A particle in a polyomino of 21 squares

· A B C ·
D E F G H
I J K L M
N O P Q R
S T U · ·

A to U are unit squares. Bound the lowest eigenvalue λ of the continuum −∇² in the lettered region, with ψ = 0 on its walls. Is the five-point finite-difference eigenvalue a bound here?

Bounds are rounded outwards (lower ones down, upper ones up). Gaps and percentages come from the printed bounds.

Enlarging the region lowers λ, so the enclosing 5×5 box gives λ ≥ π²(1/25 + 1/25) ≥ 0.7895. Rounding it into a disc of the same area 21 also lowers it (Faber–Krahn), so λ ≥ 2.4048²π/21 ≥ 0.8651. Along a wall-to-wall chord of length ℓ, the kinetic energy is at least π²/ℓ² per unit probability. Summed over the axis-parallel chords through a point, 1/ℓ² is 1/25 + 1/25 = 2/25 in E, F, J, K, O and P; 1/25 + 1/16 = 41/400 in D, G, I, L, N and Q; 1/25 + 1/9 = 34/225 in A, B, H, M, R, T and U; 1/16 + 1/9 = 25/144 in C and S. So λ ≥ 2π²/25 ≥ 0.7895.

The inscribed 5×3 rectangle DEFGHIJKLMNOPQR gives λ ≤ 34π²/225 ≤ 1.492. A better trial state mixes the normalized ground states of four rectangles, each extended by zero: u₁ on DEFGHIJKLMNOPQR (5×3, level 1.492), u₂ on ABCEFGJKLOPQ (3×4, level 1.714), u₃ on DEFIJKNOPSTU (3×4, level 1.714) and u₄ on ABEFJKOPTU (2×5, level 2.863). Where they overlap, (∫uᵢuⱼ, ∫∇uᵢ·∇uⱼ) is (0.807, 0.817) for u₁u₂; (0.652, 0.661) for u₁u₃; (0.669, 0.527) for u₁u₄; (0.460, 0.163) for u₂u₃; (0.754, 1.12) for u₂u₄ and u₃u₄. These are rounded to the safe side, and ψ = 8u₁ + 10u₂ + 10u₃ − u₄ has ∫ψ² ≥ 549.576 and ∫|∇ψ|² ≤ 656.999, so λ ≤ 1.196.

Hersch's method gives each shared edge its own number p, and adds p∫ψ² over that edge to the energy on one side and −p∫ψ² on the other, which changes nothing in total. Each square then separates into intervals with these Robin coefficients at their ends (∞ at walls), and λ is at least the lowest square's level. The table gives each interval's two coefficients and its ground state, with rounded constants and coordinates measured within the square, and adds up the exact levels, each rounded down.

square | x ends: ground state | y ends: ground state | level ≥
A | (∞, −0.3): sin(1.35x) | (−1.27, ∞): sinh(0.925(1−y)) | 1.829 − 0.856 = 0.973
B | (0.3, 0.35): cos(0.785x − 0.37) | (−0.88, ∞): sin(0.593(1−y)) | 0.615 + 0.351 = 0.966
C | (−0.35, ∞): sin(1.31(1−x)) | (−1.23, ∞): sinh(0.850(1−y)) | 1.715 − 0.723 = 0.992
D | (∞, −1.24): sinh(0.869x) | (−0.34, ∞): sin(1.32(1−y)) | −0.756 + 1.738 = 0.982
E | (1.24, −0.25): sin(0.712x + 0.52) | (−0.29, 1.27): sin(0.676(1−y) + 0.49) | 0.506 + 0.457 = 0.963
F | (0.25, 0.32): cos(0.737x − 0.33) | (−0.19, 0.88): cos(0.650y + 0.28) | 0.542 + 0.422 = 0.964
G | (−0.32, 1.31): sin(0.653(1−x) + 0.46) | (−0.22, 1.23): sin(0.740(1−y) + 0.54) | 0.426 + 0.547 = 0.973
H | (−1.31, ∞): sinh(0.995(1−x)) | (−0.24, ∞): sin(1.40(1−y)) | −0.990 + 1.963 = 0.973
I | (∞, −0.84): sin(0.682x) | (0.19, 0.34): cos(0.709y − 0.26) | 0.464 + 0.502 = 0.966
J | (0.84, −0.15): cos(0.675x − 0.89) | (0.24, 0.29): cos(0.712y − 0.33) | 0.455 + 0.506 = 0.961
K | (0.15, 0.31): cos(0.661x − 0.22) | (0.37, 0.19): cos(0.727y − 0.47) | 0.437 + 0.528 = 0.965
L | (−0.31, 0.95): sin(0.533(1−x) + 0.51) | (0.52, 0.22): cos(0.824y − 0.56) | 0.283 + 0.678 = 0.961
M | (−0.95, ∞): sin(0.385(1−x)) | (0.71, 0.24): cos(0.916y − 0.66) | 0.148 + 0.838 = 0.986
N | (∞, −0.81): sin(0.741x) | (0.87, −0.19): cos(0.646y − 0.93) | 0.548 + 0.417 = 0.965
O | (0.81, −0.02): cos(0.779x − 0.80) | (0.89, −0.24): cos(0.598y − 0.98) | 0.607 + 0.357 = 0.964
P | (0.02, 0.68): cos(0.758x − 0.026) | (1.44, −0.37): sin(0.627y + 0.41) | 0.574 + 0.393 = 0.967
Q | (−0.68, 0.95): sinh(0.588(1−x) + 0.72) | (∞, −0.52): sin(1.14y) | −0.346 + 1.309 = 0.963
R | (−0.95, ∞): sin(0.385(1−x)) | (∞, −0.71): sin(0.906y) | 0.148 + 0.821 = 0.969
S | (∞, −0.79): sin(0.777x) | (∞, −0.87): sin(0.616y) | 0.604 + 0.380 = 0.984
T | (0.79, 0.03): cos(0.810x − 0.77) | (∞, −0.89): sin(0.568y) | 0.656 + 0.322 = 0.978
U | (−0.03, ∞): sin(1.55(1−x)) | (∞, −1.44): sinh(1.20y) | 2.407 − 1.442 = 0.965

Hence λ ≥ 0.961, set by J and L. Subdividing tightens this. Each row below uses the optimal p on its grid for the lower bound, and Rayleigh–Ritz with piecewise biquadratic functions for the upper one. Graded parts grow as 1:3:5:… from both ends.

parts per side | numbers p | functions | lower | upper | gap/upper | time
1 | 32 | 65 | 0.966 | 1.015 | 4.8% | 10 ms
2 equal | 148 | 297 | 0.985 | 1.010 | 2.5% | 20 ms
4 equal | 632 | 1265 | 0.996 | 1.008 | 1.2% | 70 ms
8 equal | 2608 | 5217 | 1.0019 | 1.0069 | 0.50% | 0.3 s
8 graded | 2608 | 5217 | 1.0037 | 1.0065 | 0.28% | 0.4 s
16 graded | 10592 | 21185 | 1.00557 | 1.00634 | 0.077% | 1.6 s

The certificate's 0.961 closes 68% of the gap between Faber–Krahn's 0.8651 and the upper bound 1.00634.

On a box, the five-point Laplacian always underestimates λ. On this region it gives, in floating point:

spacing | inner points | eigenvalue | verdict
1/2 | 65 | 1.02959 | too high
1/3 | 160 | 1.02143 | too high
1/4 | 297 | 1.01719 | too high
1/6 | 697 | 1.01301 | too high
1/8 | 1265 | 1.01102 | too high
1/12 | 2905 | 1.00914 | too high
1/16 | 5217 | 1.00828 | too high
1/24 | 11857 | 1.00748 | too high

So it is not a lower bound here.